Stability against breakup of charges (−1, −1, +2, +1) of masses (2, 1.5, 1, 1) in a plane

Four point charges move in a continuous plane, with H = Σ pᵢ²/2mᵢ + Σᵢ<ⱼ qᵢqⱼ/rᵢⱼ and ħ = 1. Particles 1 to 4 have charges −1, −1, +2, +1 and masses 2, 1.5, 1, 1. E is the bottom of the spectrum, at zero total momentum. Labels such as 13 name groups of particles. Is there a bound state, and by how much?

All bounds are rounded outwards (lower ones down, upper ones up). Percentages come from the printed numbers and, except the first trial function's, are rounded down.

By the HVZ theorem the continuum starts at the lowest breakup into two fragments. A trial energy proves binding only against lower bounds on those. A fragment with no attraction counts as 0, and a pair with attraction −g/r and ν = 1/mᵢ + 1/mⱼ has −2g²/ν. Triples are bounded below by a verified local energy (Barta) or by their pairs. Upper bounds come from Gaussians or from their own breakups. Rounded outwards:
13: g = 2, ν = 1.5, energy [−5.3334, −5.3333]
14: g = 1, ν = 1.5, energy [−1.3334, −1.3333]
23: g = 2, ν = 5/3, energy −4.8
24: g = 1, ν = 5/3, energy −1.2
123: [−7.8448, −7.8010], at least 46% below its pair 13
124: [−1.4554, −1.4442], at least 8.3% below its pair 14
134: [−5.3410, −5.3333], not shown to be below its pair 13
234: [−4.8072, −4.8000], not shown to be below its pair 23

The breakups are:
fragments | their charges | energy
123 + 4 | 0, +1 | [−7.8448, −7.8010]
13 + 24 | +1, 0 | [−6.5334, −6.5333]
14 + 23 | 0, +1 | [−6.1334, −6.1333]
134 + 2 | +2, −1 | [−5.3410, −5.3333]
234 + 1 | +2, −1 | [−4.8072, −4.8000]
124 + 3 | −1, +2 | [−1.4554, −1.4442]
12 + 34 | −2, +3 | 0
The lowest is 123 + 4.

A first trial function is exp(−Σ aᵢⱼrᵢⱼ²), with a₁₃ = 2.2, a₁₄ = 0.0047, a₂₃ = 1.3, a₂₄ = 0.0038 and the rest zero. Its kinetic energy is Σaν ≈ (2.2 × 1.5 + 0.0047 × 1.5 + 1.3 × 5/3 + 0.0038 × 5/3) ≈ 5.48. Each ⟨1/r⟩ is √(2π/Ω), where Ω is the pair's resistance in a network of conductances aᵢⱼ: Ω₁₂ = 1.221, Ω₁₃ = 0.4541, Ω₁₄ = 117.9, Ω₂₃ = 0.7680, Ω₂₄ = 118.0, Ω₃₄ = 117.9. The potential energy is 2.268 − 2 × 3.720 − 0.2309 − 2 × 2.860 − 0.2308 + 2 × 0.2309 ≈ −10.89. The total, about −5.41, is 31% short of −7.8448.

Sums of such Gaussians, with every aᵢⱼ locally optimized as a random search adds terms, under a growing cap on their widths, give in ball arithmetic the upper bounds U. Margins are relative, and rounded down.
Gaussians | U | margin below −7.8448 | below −7.8010 (no proof) | seconds
1 | −5.65 | −28.0% | −27.6% | 0.07
3 | −7.22 | −7.97% | −7.45% | 0.3
8 | −7.71 | −1.72% | −1.17% | 0.6
20 | −7.7940 | −0.648% | −0.0898% | 1.3
60 | −7.8302 | −0.187% | 0.374% | 2.7
200 | −7.8374 | −0.0944% | 0.466% | 9.5

The best U is 0.036 below the fragments' own upper bound, but two upper bounds prove nothing. Binding stays unproved until 123 + 4 can be shown to lie above −7.8374. A separate splitting of H into triples gives E ≥ −8.419, so the binding energy is at most 0.618.

In the last trial state (⟨1/r⟩ is rounded so as to raise the energy, and ⟨r⟩ is uncertified):
pairs | qᵢqⱼ | ⟨1/r⟩ | ⟨r⟩ | ⟨r⟩ of the pair alone
12 | +1 | 2.5417 | 0.627 | –
13 | −2 | 4.8188 | 0.428 | 0.375
14 | −1 | 0.85725 | 2.69 | 0.750
23 | −2 | 4.1328 | 0.502 | 0.417
24 | −1 | 0.88448 | 2.68 | 0.833
34 | +2 | 0.71430 | 2.73 | –